Density-matrix bounds for thiourea (CH₄N₂S) as it twists about C–N1, (6e, 6o)

The model geometry is C2, with these bond lengths in Å: each C–N 1.36; C–S 1.66; N1–H1, N2–H3 1.01; N1–H2, N2–H4 1.01. Angles: N2–C–N1 115°, H1–N1–C 116°, H2–N1–C 122°. Dihedrals: N2–C–N1–H1 174°, H2–N1–C–N2 19°, S–C–N1–H1 −6°. From there the two halves turn rigidly about C–N1, until the dihedral H1–N1–C–N2 is θ = 0°, 30°, 60°, 90°, 120°, 150° and 180°. At each point H is the Coulomb Hamiltonian of 6 electrons in the 6 natural orbitals of a singlet CASSCF/6-31G solution, with 17 inner orbitals kept full. This finite model is defined by its integrals in double precision, and its lower bounds say nothing about the continuum.

Orbitals at 180° (main atomic weights):
1: σ(C–N1); N1 2p 48%, C 2p 27%
2: σ(C–S); S 3p 48%, C 2p 33%
3: π(C–S); S 3p 60%, C 2p 34%
4: π*(C–N, C–S); C 2p 57%, S 3p 21%
5: σ*(C–S); S 3p 47%, C 2p 20%
6: σ*(C–N1); C 2p 36%, N1 2p 28%, N1 2s 15%

E(θ) is H's lowest singlet eigenvalue, in millihartree (mEh) from −546.529 hartree. The correlation energy will mean its depth below the restricted Hartree–Fock solution of H that is reached from Φ, the closed-shell determinant of these orbitals with most weight in that state. How do the lower bounds hold up along this path, and do MP2 or coupled cluster fall below them?

Energy bounds are rounded outwards (lower ones down, upper ones up), and MP2, CCSD and CCSD(T) energies towards E. The bounds' gaps, and the percentages that follow, come from the printed numbers.

⟨H⟩ is linear in the one- and two-electron density matrices (the moments), so its minimum under conditions that every state obeys is a lower bound, here certified in interval arithmetic. The minimizing moments are called the optimum. With annihilators a, occupations n = a†a and their total N, ⟨B†B⟩ ≥ 0 for any linear combination B of monomials aa (D), a†a† (Q) or a†a (G). For aaa (T1) or a†aa (T2), the three-electron terms cancel in ⟨B†B + BB†⟩ ≥ 0. The moments are spin-invariant, and obey the sum rules ⟨X(N − 6)⟩ = ⟨XS_z⟩ = 0 for X = 1 or a†a.

Full CI gives the trial state Ψ, which is numerically exact, so the gaps below are the lower bounds' own slack.
θ | natural occupations | weight of Φ | correlation energy | E ≤
0° | 1.98 1.97 1.97 0.03 0.03 0.02 | 0.96 | 62.2 | −59.704
30° | 1.98 1.97 1.95 0.05 0.03 0.01 | 0.96 | 65.7 | −49.837
60° | 1.98 1.97 1.94 0.06 0.03 0.01 | 0.95 | 70.5 | −37.799
90° | 1.98 1.97 1.94 0.06 0.03 0.01 | 0.95 | 70.9 | −35.594
120° | 1.98 1.97 1.95 0.05 0.03 0.01 | 0.95 | 66.2 | −45.996
150° | 1.98 1.97 1.97 0.04 0.03 0.02 | 0.96 | 62.3 | −59.177
180° | 1.98 1.97 1.97 0.03 0.03 0.02 | 0.96 | 62.0 | −63.537

Lower bounds, with each gap as a share of the correlation energy:
θ | DQ | DQG | DQG+T1 | DQG+T1+T2
0° | −278 (351%) | −64.26 (7.3%) | −60.768 (1.7%) | −59.913 (0.34%)
30° | −264 (326%) | −54.89 (7.7%) | −50.993 (1.8%) | −50.075 (0.36%)
60° | −254 (307%) | −43.34 (7.9%) | −39.056 (1.8%) | −38.057 (0.37%)
90° | −253 (307%) | −41.18 (7.9%) | −36.858 (1.8%) | −35.851 (0.36%)
120° | −260 (323%) | −51.14 (7.8%) | −47.158 (1.8%) | −46.233 (0.36%)
150° | −277 (350%) | −63.77 (7.4%) | −60.241 (1.7%) | −59.387 (0.34%)
180° | −282 (352%) | −68.08 (7.3%) | −64.592 (1.7%) | −63.744 (0.33%)
mean seconds | 0.09 | 0.2 | 0.4 | 1.8

Next is the DQG optimum, uncertified. An eigenvalue is the least value of a condition's mean square over B with coefficients of norm 1 (– if above −10⁻⁵).
θ | DQG gap | largest difference from Ψ's occupations | T1 eigenvalue | T2 eigenvalue | gap closed by T1
0° | 4.556 | 0.0044 | −0.0042 | −0.0062 | 77%
30° | 5.053 | 0.0052 | −0.0049 | −0.0072 | 77%
60° | 5.541 | 0.0063 | −0.0055 | −0.0082 | 77%
90° | 5.586 | 0.0064 | −0.0056 | −0.0083 | 77%
120° | 5.144 | 0.0054 | −0.0050 | −0.0074 | 77%
150° | 4.593 | 0.0044 | −0.0042 | −0.0062 | 77%
180° | 4.543 | 0.0042 | −0.0042 | −0.0061 | 77%

At 90°, where the DQG gap is largest in mEh, Ψ has the leading weights |222000⟩ 0.947, |220200⟩ 0.021, |211110⟩ 0.014 (digits are occupations of that point's natural orbitals, in order). The DQG optimum violates T1, for example on orbitals 1 [σ(C–N1)], 3 [π(C–S)], 4 [π*(C–N2, C–S)] and 6 [σ*(C–N1)]. Take B₁ = a₆↓a₆↑a₃↑ and B₂ = a₆↓a₄↑a₁↑ (braces are anticommutators).
rounded mean of | Ψ | DQG
{B₁†, B₁} = n₃↑n₆↑n₆↓ + (1−n₃↑)(1−n₆↑)(1−n₆↓) = 1 − n₃↑ − n₆↑ − n₆↓ + n₃↑n₆↑ + n₃↑n₆↓ + n₆↑n₆↓ | 0.0357 | 0.0387
{B₂†, B₂} = n₁↑n₄↑n₆↓ + (1−n₁↑)(1−n₄↑)(1−n₆↓) | 0.0016 | −0.0004
{B₁†, B₂} = [n₆↓ + (1−n₆↓)]a†₃↑a†₆↑a₄↑a₁↑ = a†₃↑a†₆↑a₄↑a₁↑ | −0.0062 | −0.0074
The last column's −0.0004 for B₂ is already impossible, and the cross term makes it worse. For B = B₁ + 4B₂, ⟨B†B + BB†⟩ = 0.0387 − 16×0.0004 − 8×0.0074 = −0.0269, against 0.0117 in Ψ. Alone, this 2×2 block gives E ≥ −40.98, closing 3.6% of the gap.

That optimum also violates T2, for example on orbitals 2 [σ(C–S)], 3 [π(C–S)], 4 [π*(C–N2, C–S)] and 5 [σ*(C–S)]. Take B₁ = a†₃↓a₄↑a₂↑ and B₂ = a†₄↓a₅↑a₄↑.
rounded mean of | Ψ | DQG
{B₁†, B₁} = n₂↑(1−n₃↓)n₄↑ + (1−n₂↑)n₃↓(1−n₄↑) = n₃↓ − n₂↑n₃↓ + n₂↑n₄↑ − n₃↓n₄↑ | 0.0289 | 0.0319
{B₂†, B₂} = n₄↑(1−n₄↓)n₅↑ + (1−n₄↑)n₄↓(1−n₅↑) | 0.0049 | 0.0032
{B₁†, B₂} = −[n₄↑ + (1−n₄↑)]a†₂↑a†₄↓a₅↑a₃↓ = −a†₂↑a†₄↓a₅↑a₃↓ | −0.0106 | −0.0126
In the last column the cross term's size exceeds the Cauchy–Schwarz limit √(0.0319×0.0032) = 0.0101. For B = B₁ + 2B₂, ⟨B†B + BB†⟩ = 0.0319 + 4×0.0032 − 4×0.0126 = −0.0057, against 0.0061 in Ψ. Alone, this 2×2 block gives E ≥ −41.03, closing 2.7% of the gap.

At 180°, Ψ has the leading weights |222000⟩ 0.962, |211110⟩ 0.011, |220200⟩ 0.0086. The DQG optimum violates T1, for example on orbitals 1 [σ(C–N1)], 2 [σ(C–S)], 3 [π(C–S)] and 4 [π*(C–N, C–S)]. Take B₁ = a₄↑a₃↑a₂↑ and B₂ = a₄↑a₃↑a₁↑.
rounded mean of | Ψ | DQG
{B₁†, B₁} = n₂↑n₃↑n₄↑ + (1−n₂↑)(1−n₃↑)(1−n₄↑) = 1 − n₂↑ − n₃↑ − n₄↑ + n₂↑n₃↑ + n₂↑n₄↑ + n₃↑n₄↑ | 0.0005 | 0.0002
{B₂†, B₂} = n₁↑n₃↑n₄↑ + (1−n₁↑)(1−n₃↑)(1−n₄↑) | 0.0010 | −0.0003
{B₁†, B₂} = [n₃↑n₄↑ − (1−n₃↑)(1−n₄↑)]a†₂↑a₁↑ = −(1 − n₃↑ − n₄↑)a†₂↑a₁↑ | 0.0005 | 0.0013
The last column's −0.0003 for B₂ is already impossible, and the cross term makes it worse. For B = B₁ − B₂, ⟨B†B + BB†⟩ = 0.0002 − 0.0003 − 2×0.0013 = −0.0027, against 0.0005 in Ψ. Alone, this 2×2 block gives E ≥ −67.97, closing 2.4% of the gap.

That optimum also violates T2, for example on orbitals 2 [σ(C–S)], 3 [π(C–S)], 4 [π*(C–N, C–S)] and 5 [σ*(C–S)]. Take B₁ = a†₅↓a₅↑a₃↑ and B₂ = a†₄↓a₅↑a₂↑.
rounded mean of | Ψ | DQG
{B₁†, B₁} = n₃↑n₅↑(1−n₅↓) + (1−n₃↑)(1−n₅↑)n₅↓ = n₅↓ + n₃↑n₅↑ − n₃↑n₅↓ − n₅↑n₅↓ | 0.0081 | 0.0071
{B₂†, B₂} = n₂↑(1−n₄↓)n₅↑ + (1−n₂↑)n₄↓(1−n₅↑) | 0.0012 | 0.0001
{B₁†, B₂} = −[n₅↑ + (1−n₅↑)]a†₃↑a†₄↓a₅↓a₂↑ = −a†₃↑a†₄↓a₅↓a₂↑ | −0.0024 | −0.0036
In the last column the cross term's size exceeds the Cauchy–Schwarz limit √(0.0071×0.0001) = 0.0008. For B = B₁ + 2B₂, ⟨B†B + BB†⟩ = 0.0071 + 4×0.0001 − 4×0.0036 = −0.0069, against 0.0033 in Ψ. Alone, this 2×2 block gives E ≥ −67.99, closing 2.0% of the gap.

MP2, CCSD (iterated from the CISD amplitudes) and CCSD(T) are floating-point values for the same H, on the restricted Hartree–Fock solution that Φ relaxes to.
θ | HOMO–LUMO gap (hartree) | MP2 | CCSD | CCSD(T)
0° | 0.66 | −47.7 | −58.82 | −59.47
30° | 0.60 | −36.3 | −48.74 | −49.53
60° | 0.55 | −22.7 | −36.50 | −37.43
90° | 0.55 | −20.4 | −34.28 | −35.22
120° | 0.59 | −32.2 | −44.87 | −45.68
150° | 0.65 | −47.0 | −58.29 | −58.94
180° | 0.66 | −51.5 | −62.67 | −63.31
All the values shown lie above the upper bounds, and so above E.

One point's lower bound and another's upper bound enclose E(90°) − E(180°), which the trial energies put at 27.943.
conditions | at least | at most | width over that
DQG | −41.18 − (−63.537) = 22.357 | −35.594 − (−68.08) = 32.486 | 36%
DQG+T1 | −36.858 − (−63.537) = 26.679 | −35.594 − (−64.592) = 28.998 | 8.3%
DQG+T1+T2 | −35.851 − (−63.537) = 27.686 | −35.594 − (−63.744) = 28.15 | 1.7%
DQG+T1 proves that 180° is the lowest of these points in this orbital space, whereas DQG cannot rule out 0° or 150°.